Cutting the dication of 1-phenylhexatriene into fragments: lower bounds in the Hubbard model

The neutral parent is C₁₂H₁₂, with the SMILES C=CC=CC=Cc1ccccc1. Its 12 carbons, numbered in that order, have one π orbital each, and the 12 bonds are 1–2–…–12 and 7–12. The Hamiltonian is H = −t Σ hᵢⱼ + U Σ nᵢ↑nᵢ↓, where hᵢⱼ = Σσ (c†ᵢσ cⱼσ + h.c.) hops along a bond. Here t = 1 and U = 3, so energies are in units of t.

We bound E₀, the lowest energy of this finite lattice model with 10 π electrons, using interacting pieces of at most six atoms.

Bounds are rounded outwards (lower ones down, upper ones up), unless marked “about”. Gaps and percentages come from the printed numbers.

From above, the best determinant found, which breaks spin symmetry with |n↑ − n↓| up to 0.61, gives −8.562 and a Lanczos vector of spin 0 over 627,264 determinants gives E₀ ≤ −9.976, with a hopping energy of −13.2. For a lower bound, put xᵢ = nᵢ − 1 and qᵢ = xᵢ²/2. Since Σxᵢ = −2, the on-site terms equal 3Σqᵢ − 3, and any multiple μ(Σxᵢ + 2) can be subtracted. If H is cut into pieces, E₀ is at least the sum of their lowest eigenvalues, each taken over all electron numbers N and spins S (Anderson's bound).

Start with the connected triples. Each term is shared equally among those of the 13 pieces that contain it. Here μ = −0.6, which leaves a constant of −1.8. Like pieces share a row.

piece | how many | N, S | energy ≥
−h₁₂ − 0.5h₂₃ + 3q₁ + 1.5q₂ + q₃ + 0.6x₁ + 0.3x₂ + 0.2x₃ | 1 | 3, 1/2 | −1.347
−0.5(h₂₃ + h₃₄) + 1.5q₂ + q₃ + q₄ + 0.3x₂ + 0.2(x₃ + x₄) | 1 | 3, 1/2 | −0.864
−0.5(h₃₄ + h₄₅) + q₃ + q₄ + q₅ + 0.2(x₃ + x₄ + x₅) | 2 | 3, 1/2 | −0.911
−0.5(h₄₅ + h₅₆) + q₄ + q₅ + 0.75q₆ + 0.2(x₄ + x₅) + 0.15x₆ | 3 | 3, 1/2 | −0.940
−0.5h₅₆ − (1/3)h₆₇ + q₅ + 0.75q₆ + 0.5q₇ + 0.2x₅ + 0.15x₆ + 0.1x₇ | 3 | 3, 1/2 | −0.810
−(1/3)(h₆₇ + h₇₈) + 0.75(q₆ + q₈) + 0.5q₇ + 0.15(x₆ + x₈) + 0.1x₇ | 3 | 3, 1/2 | −0.619

So E₀ ≥ −1.8 − 1.347 − 0.864 − 2×0.911 − 3×0.940 − 3×0.810 − 3×0.619 = −12.940. The pieces' ground states disagree: ⟨h₂₃⟩ is 0.76 in {1, 2, 3} but 1.15 in {2, 3, 4} (the symmetry-averaged trial state has 1.07), and ⟨q₃⟩ is 0.051 in {1, 2, 3} but 0.161 in {2, 3, 4} (the trial state has 0.205). Moving a little of a term to the piece where it contributes the higher energy raises the sum.

The next table tunes the shares, then adds a free-electron piece that spans the whole graph (its minimum is −Σ|one-electron levels|), and then lets overlapping pieces trade terms Sᵢ·Sⱼ, xᵢxⱼ and longer hops that cancel in the sum. Each entry has its own tuned μ. A piece that lies inside a larger one is dropped. A linking piece is a bond that those rings miss, with its neighbours if that makes at most six.

pieces | how many | atoms in each | equal | tuned | free piece | trades | gap/hopping energy | seconds
bonds | 12 | 2 | −15.609 | −15.556 | −13.012 | −13.012 | 23% | 0.5
stars (an atom and its neighbours) | 11 | 3–4 | −12.195 | −11.583 | −11.478 | −11.086 | 8.4% | 0.9
connected triples | 13 | 3 | −12.531 | −12.111 | −11.754 | −11.222 | 9.4% | 1.7
hexagons with linking pieces | 6 | 4–6 | −11.122 | −10.445 | −10.445 | −10.371 | 3.0% | 6.4
connected sets of four | 15 | 4 | −11.949 | −10.978 | −10.971 | −10.732 | 5.7% | 3.2
bonds with all their neighbours | 11 | 4–5 | −11.771 | −10.899 | −10.897 | −10.658 | 5.2% | 3.1

For the hexagons with linking pieces, the three steps remove 59%, 0% and 6% of the equal shares' gap. Without the free piece, the tuned bonds do worse than simply dropping U, which gives about −14.73.

Here is a whole certificate on the hexagons with linking pieces, with the shares from the column “tuned” rounded. Here μ = −1.15, which leaves a constant of −0.7. One piece is left with no terms. A piece's slack is its mean in the trial state less its bound.

piece | copies | N, S | energy ≥ | slack
−(h₁₂ + h₂₃) − 0.55h₃₄ + 3(q₁ + q₂) + 2.55q₃ + 0.45q₄ + 1.15(x₁ + x₂) + 0.95x₃ + 0.2x₄ | 1 | 3, 1/2 | −2.162 | 0.059
−0.45h₃₄ − 0.75h₄₅ − 0.35h₅₆ + 0.45q₃ + 2.2q₄ + 1.7q₅ + 0.3q₆ + 0.2x₃ + 0.8x₄ + 0.65x₅ + 0.1x₆ | 1 | 3, 1/2 | −1.357 | 0.127
−0.25(h₄₅ + h₆₇) − 0.35h₅₆ + 0.35q₄ + 0.95q₅ + q₆ + 0.2q₇ + 0.15x₄ + 0.35(x₅ + x₆) + 0.1x₇ | 1 | 3, 1/2 | −0.751 | 0.084
−0.3h₅₆ − 0.75h₆₇ − 0.35(h₇₈ + h₇,₁₂) + 0.35q₅ + 1.7q₆ + 1.9q₇ + 0.15(q₈ + q₁₂) + 0.15x₅ + 0.7x₆ + 0.6x₇ | 1 | 5, 1/2 | −1.428 | 0.171
−0.65(h₇₈ + h₇,₁₂) − (h₈₉ + h₉,₁₀ + h₁₀,₁₁ + h₁₁,₁₂) + 0.9q₇ + 2.85(q₈ + q₁₂) + 3(q₉ + q₁₀ + q₁₁) + 0.45x₇ + 1.15(x₈ + x₉ + x₁₀ + x₁₁ + x₁₂) | 1 | 5, 1/2 | −4.086 | 0.066

So E₀ ≥ −0.7 − 2.162 − 1.357 − 0.751 − 1.428 − 4.086 = −10.484. The slacks add up to 0.507, which is this certificate's gap up to rounding, and 34% of that lies in the piece on {5, 6, 7, 8, 12}. The best entry in the table of all the cuts gives −10.371 ≤ E₀ ≤ −9.976.